15 strictly correlated electrons in a dome-shaped dot

In the continuous plane, 15 electrons have a density ρ ∝ (1 − r²/4)^(3/2) for r < 2. Pairs at distance d repel with w = 1/d. V is the least mean repulsion of any plan, a joint distribution of the 15 positions with density ρ.

Bounds on V and on integrals are rounded outwards (lower ones down, upper ones up), and percentages come from the printed numbers unless stated otherwise. The tangent's constant term is rounded down.

For a closed-form bound, project each position stereographically to a unit vector X in three dimensions, with r = 0.85 on the equator. Then 1/d = cc′/|X − X′| for c² = 1.7/(0.7225 + r²). By its tangent in |X − X′|² near 1.45², 1/|X − X′| is at least 0.7064 + 0.328 X·X′. The pair sums are squares of Σc and ΣcX less self-terms, and a mean square is at least the squared mean. With ∫ρc ≥ 15.47, ∫ρc² ≤ 16.81 and |∫ρcX| ≥ 0.77, this gives V ≥ ½[0.7064(15.47² − 16.81) + 0.328(0.77² − 16.81)] ≥ 75.9.

Upper bounds. The mean number N(r) within r is 1, 2, … at r = 0.330, 0.472, 0.584, 0.683, 0.774, 0.860, 0.943, 1.03, 1.11, 1.19, 1.28, 1.38, 1.49, 1.63. Cut ρ into 1500 thin annuli of equal weight, deal them into 100 equally likely configurations, optimize each one's angles and rotate it at random. Placing electrons at N(r) = t, 1 + t, 2 + t, … for 0 < t < 1 gives V ≤ 88.081, the zigzag t, 2 − t, 2 + t, 4 − t, 4 + t, … gives 87.954, and annealing the deal gives 87.876 (6 s).

Lower bounds. Suppose w ≥ g = u(r) + u(r′) + Σ_{l≤L} K_l(r, r′) cos lθ at all radii and mutual angles θ, where each kernel K_l is positive semidefinite. Summed over all pairs and self-pairs, its term is a sum of squared multipole moments, which average at least those of ρ (zero for l > 0). So V ≥ 14∫ρu + ½∬ρρK₀ − ½Σ∫ρK_l(r, r). A semidefinite program finds g in 20 radial splines, and interval arithmetic checks it everywhere, lowering it slightly where needed. Gaps to the best plan are relative to its repulsion:
L | unknowns | V ≥ | gap | time | g at r = r′ = 0.98
0 | 210 | 59.553 | 32% | 4 s | 0.510
1 | 420 | 76.575 | 13% | 6 s | 0.720 + 0.315 cos θ
2 | 630 | 83.106 | 5.4% | 6 s | 0.843 + 0.494 cos θ + 0.161 cos 2θ
3 | 840 | 85.905 | 2.2% | 8 s | 0.925 + 0.615 cos θ + 0.257 cos 2θ + 0.088 cos 3θ
4 | 1050 | 87.116 | 0.86% | 9 s | 0.983 + 0.707 cos θ + 0.331 cos 2θ + 0.147 cos 3θ + 0.050 cos 4θ
6 | 1470 | 87.768 | 0.12% | 12 s | 1.044 + 0.807 cos θ + 0.414 cos 2θ + 0.213 cos 3θ + 0.102 cos 4θ + 0.042 cos 5θ + 0.012 cos 6θ
8 | 1890 | 87.797 | 0.090% | 16 s | 1.054 + 0.823 cos θ + 0.427 cos 2θ + 0.225 cos 3θ + 0.111 cos 4θ + 0.050 cos 5θ + 0.018 cos 6θ + 0.004 cos 7θ
12 | 2730 | 87.800 | 0.086% | 32 s | 1.054 + 0.822 cos θ + 0.426 cos 2θ + 0.224 cos 3θ + 0.111 cos 4θ + 0.050 cos 5θ + 0.018 cos 6θ + 0.005 cos 7θ + 0.001 cos 11θ
Terms of g under 0.0005 in size are left out.

So 87.800 ≤ V ≤ 87.876. What follows is uncertified. In the best plan, multipole fluctuations account for 4% of the unrounded gap (l = 0), 4% (l = 1), 7% (l = 2), 9% (l = 3), 3% (l = 4), 2% (l = 5), 2% (l = 6) and 2% (l = 9). The rest is any other l, w − g on the plan's pairs, and discretization.

The bound's derivative approximates the Kantorovich potential v = δV/δρ; a trap −v would balance the repulsion. The last three columns are averages over the best plan, for an electron at r and for the count within r:
r | N(r) | ρ | v − v(1.8) | r² × outward force | distance to nearest neighbour | count's variance
0.15 | 0.21 | 3.0 | 8.77 | 0.03 | 0.61 | 0.2
0.25 | 0.58 | 2.9 | 8.59 | 0.15 | 0.59 | 0.2
0.49 | 2.15 | 2.7 | 7.81 | 1.04 | 0.63 | 0.7
0.65 | 3.65 | 2.5 | 7.04 | 2.26 | 0.62 | 0.4
0.79 | 5.18 | 2.3 | 6.24 | 3.82 | 0.65 | 0.1
0.92 | 6.72 | 2.1 | 5.41 | 5.75 | 0.65 | 0.2
1 | 7.69 | 1.9 | 4.86 | 6.98 | 0.67 | 0.6
1.2 | 10.08 | 1.5 | 3.45 | 9.89 | 0.70 | 0.5
1.3 | 11.20 | 1.3 | 2.77 | 11.21 | 0.77 | 0.7
1.5 | 13.10 | 0.86 | 1.53 | 12.88 | 0.78 | 1.0
1.7 | 14.39 | 0.44 | 0.469 | 13.86 | 0.94 | 0.3
1.8 | 14.76 | 0.25 | 0 | 14.12 | 1.0 | 0.2

How closely the rounded series for g follow w at r = r′ = 0.98:
θ | w | L = 1 | L = 2 | L = 4 | L = 12
15° | 3.909 | 1.024 | 1.460 | 2.082 | 2.441
30° | 1.971 | 0.993 | 1.351 | 1.736 | 1.859
45° | 1.333 | 0.943 | 1.192 | 1.329 | 1.333
60° | 1.020 | 0.878 | 1.010 | 0.999 | 1.019
75° | 0.838 | 0.802 | 0.831 | 0.800 | 0.838
90° | 0.722 | 0.720 | 0.682 | 0.702 | 0.721
105° | 0.643 | 0.638 | 0.576 | 0.642 | 0.643
120° | 0.589 | 0.563 | 0.516 | 0.586 | 0.589
150° | 0.528 | 0.447 | 0.496 | 0.511 | 0.528
180° | 0.510 | 0.405 | 0.510 | 0.510 | 0.507

Each program's dual is a relaxed pair distribution. In any plan 15 + 2⟨Σ_{i<j} cos lθ⟩ is a mean square, but these distributions need to keep it nonnegative only for l ≤ L:
l | L = 1 | L = 2 | L = 4 | L = 12 | plan
1 | 0.2 | 0.1 | 0.3 | 0.2 | 0.3
2 | −188 | 1.3 | 0.6 | 1.2 | 0.8
3 | 56 | −178 | 0.7 | 0.7 | 1.0
4 | 205 | 67 | 8 | 2.3 | 0.8
5 | −49 | 34 | −124 | 13 | 15
6 | −154 | 176 | 84 | 6 | 10